Kerr modes with hopping on an infinite diamond chain

The a are boson annihilation operators, with no limit on the numbers n = a†a. H is the sum of h over all shifts of the site numbers by multiples of 3. Enclose the ground-state energy per cell, e₀, for
  (a) h = 6a₁†a₁ + a₁†²a₁² + a₂†²a₂² + a₃†²a₃² − (4a₂†a₁ + 4a₃†a₁ + 6a₁² + 2a₃†a₂ + 4a₄†a₂ + 6a₂² + 4a₄†a₃ + 6a₃² + h.c.)
  (b) h = −8a₁†a₁ + a₂†a₂ + a₃†a₃ + a₁†²a₁² + 2a₂†²a₂² + 2a₃†²a₃² − (a₂†a₁ + a₃†a₁ + 2a₁² + 2a₃†a₂ + a₄†a₂ + 4a₂² + a₄†a₃ + 4a₃² + h.c.)
  (c) h = 2a₁†a₁ + 2a₂†a₂ + 2a₃†a₃ + 2a₁†²a₁² + a₂†²a₂² + a₃†²a₃² − (a₂†a₁ + a₃†a₁ + 8a₁² + a₃†a₂ + a₄†a₂ + 8a₂² + a₄†a₃ + 8a₃² + h.c.)
  (d) h = a₂†a₂ + a₃†a₃ + a₁†²a₁² + a₂†²a₂² + a₃†²a₃² − (3a₂†a₁ + 4a₃†a₁ + 4a₃†a₂ + 4a₄†a₂ + 2a₂² + 3a₄†a₃ + 3a₃² + h.c.)

Bounds are rounded outwards (lower ones down, upper ones up). Percentages come from the rounded numbers as printed.

(a) With |A|² = A†A, put each term that changes the n's into a square:
  4|a₁ − a₂|² = 4a₁†a₁ + 4a₂†a₂ − (4a₂†a₁ + h.c.)
  4|a₁ − a₃|² = 4a₁†a₁ + 4a₃†a₃ − (4a₃†a₁ + h.c.)
  2|a₂ − a₃|² = 2a₂†a₂ + 2a₃†a₃ − (2a₃†a₂ + h.c.)
  4|a₂ − a₄|² = 4a₂†a₂ + 4a₄†a₄ − (4a₄†a₂ + h.c.)
  4|a₃ − a₄|² = 4a₃†a₃ + 4a₄†a₄ − (4a₄†a₃ + h.c.)
  (6/11)|−11 + a₁²|² = 66 + (6/11)a₁†²a₁² − (6a₁² + h.c.)
  (6/11)|−11 + a₂²|² = 66 + (6/11)a₂†²a₂² − (6a₂² + h.c.)
  (6/11)|−11 + a₃²|² = 66 + (6/11)a₃†²a₃² − (6a₃² + h.c.)
Since a†²a² = n(n − 1), what is left, up to shifts, is −198 and a function of each whole number n:
  (5/11)n₁(n₁ − 1) − 10n₁ ≥ −60, at n₁ = 11
  (5/11)n₂(n₂ − 1) − 10n₂ ≥ −60, at n₂ = 11
  (5/11)n₃(n₃ − 1) − 10n₃ ≥ −60, at n₃ = 11
The squares are nonnegative, so adding all this gives e₀ ≥ −378.

For an upper bound, take coherent states with α = (3.5, 3.5, 3.5) in every cell, which replace each a and a† by its α. Then ⟨h⟩ = 6·12.25 + 150.0625 + 150.0625 + 150.0625 − 8·12.25 − 8·12.25 − 12·12.25 − 4·12.25 − 8·12.25 − 12·12.25 − 8·12.25 − 12·12.25 = −358.3125.

Hence −378 ≤ e₀ ≤ −358.3125, a gap of 5.5% of the trial energy's depth below the vacuum (at 0).

(b) Take
  (1/6)|2a₁ − 3a₂|² = (2/3)a₁†a₁ + (3/2)a₂†a₂ − (a₂†a₁ + h.c.)
  (1/6)|2a₁ − 3a₃|² = (2/3)a₁†a₁ + (3/2)a₃†a₃ − (a₃†a₁ + h.c.)
  2|a₂ − a₃|² = 2a₂†a₂ + 2a₃†a₃ − (2a₃†a₂ + h.c.)
  (1/6)|3a₂ − 2a₄|² = (3/2)a₂†a₂ + (2/3)a₄†a₄ − (a₄†a₂ + h.c.)
  (1/6)|3a₃ − 2a₄|² = (3/2)a₃†a₃ + (2/3)a₄†a₄ − (a₄†a₃ + h.c.)
  (2/7)|−7 + a₁²|² = 14 + (2/7)a₁†²a₁² − (2a₁² + h.c.)
  (4/3)|−3 + a₂²|² = 12 + (4/3)a₂†²a₂² − (4a₂² + h.c.)
  (4/3)|−3 + a₃²|² = 12 + (4/3)a₃†²a₃² − (4a₃² + h.c.)
What is left, up to shifts, is −38 and
  (5/7)n₁(n₁ − 1) − (32/3)n₁ ≥ −136/3, at n₁ = 8
  (2/3)n₂(n₂ − 1) − 4n₂ ≥ −8, at n₂ = 3
  (2/3)n₃(n₃ − 1) − 4n₃ ≥ −8, at n₃ = 3
So e₀ ≥ −298/3 ≥ −99.3334.

For an upper bound, take coherent states with α = (2.6, 1.8, 1.8) in every cell. Then ⟨h⟩ = −8·6.76 + 3.24 + 3.24 + 45.6976 + 2·10.4976 + 2·10.4976 − 2·4.68 − 2·4.68 − 4·6.76 − 4·3.24 − 2·4.68 − 8·3.24 − 2·4.68 − 8·3.24 = −89.192.

Hence −99.3334 ≤ e₀ ≤ −89.192, a gap of 11% of the trial energy's depth below the vacuum (at 0).

(c) Take
  (1/3)|3a₁ − a₂|² = 3a₁†a₁ + (1/3)a₂†a₂ − (a₂†a₁ + h.c.)
  (1/3)|3a₁ − a₃|² = 3a₁†a₁ + (1/3)a₃†a₃ − (a₃†a₁ + h.c.)
  |a₂ − a₃|² = a₂†a₂ + a₃†a₃ − (a₃†a₂ + h.c.)
  (1/6)|2a₂ − 3a₄|² = (2/3)a₂†a₂ + (3/2)a₄†a₄ − (a₄†a₂ + h.c.)
  (1/6)|2a₃ − 3a₄|² = (2/3)a₃†a₃ + (3/2)a₄†a₄ − (a₄†a₃ + h.c.)
  (4/3)|−6 + a₁²|² = 48 + (4/3)a₁†²a₁² − (8a₁² + h.c.)
  |−8 + a₂²|² = 64 + a₂†²a₂² − (8a₂² + h.c.)
  |−8 + a₃²|² = 64 + a₃†²a₃² − (8a₃² + h.c.)
What is left, up to shifts, is −176 and
  (2/3)n₁(n₁ − 1) − 7n₁ ≥ −22, at n₁ = 6
  nothing on site 2
  nothing on site 3
So e₀ ≥ −198.

For an upper bound, take coherent states with α = (2.2, 2.8, 2.8) in every cell. Then ⟨h⟩ = 2·4.84 + 2·7.84 + 2·7.84 + 2·23.4256 + 61.4656 + 61.4656 − 2·6.16 − 2·6.16 − 16·4.84 − 2·7.84 − 2·6.16 − 16·7.84 − 2·6.16 − 16·7.84 = −182.4576.

Hence −198 ≤ e₀ ≤ −182.4576, a gap of 8.5% of the trial energy's depth below the vacuum (at 0).

(d) Take
  3|a₁ − a₂|² = 3a₁†a₁ + 3a₂†a₂ − (3a₂†a₁ + h.c.)
  4|a₁ − a₃|² = 4a₁†a₁ + 4a₃†a₃ − (4a₃†a₁ + h.c.)
  4|a₂ − a₃|² = 4a₂†a₂ + 4a₃†a₃ − (4a₃†a₂ + h.c.)
  4|a₂ − a₄|² = 4a₂†a₂ + 4a₄†a₄ − (4a₄†a₂ + h.c.)
  3|a₃ − a₄|² = 3a₃†a₃ + 3a₄†a₄ − (3a₄†a₃ + h.c.)
  (2/7)|−7 + a₂²|² = 14 + (2/7)a₂†²a₂² − (2a₂² + h.c.)
  (3/8)|−8 + a₃²|² = 24 + (3/8)a₃†²a₃² − (3a₃² + h.c.)
What is left, up to shifts, is −38 and
  n₁(n₁ − 1) − 14n₁ ≥ −56, at n₁ = 7
  (5/7)n₂(n₂ − 1) − 10n₂ ≥ −40, at n₂ = 7
  (5/8)n₃(n₃ − 1) − 10n₃ ≥ −45, at n₃ = 8
So e₀ ≥ −179.

For an upper bound, take coherent states with α = (2.6, 2.6, 2.8) in every cell. Then ⟨h⟩ = 6.76 + 7.84 + 45.6976 + 45.6976 + 61.4656 − 6·6.76 − 8·7.28 − 8·7.28 − 8·6.76 − 4·6.76 − 6·7.28 − 6·7.84 = −161.4192.

Hence −179 ≤ e₀ ≤ −161.4192, a gap of 11% of the trial energy's depth below the vacuum (at 0).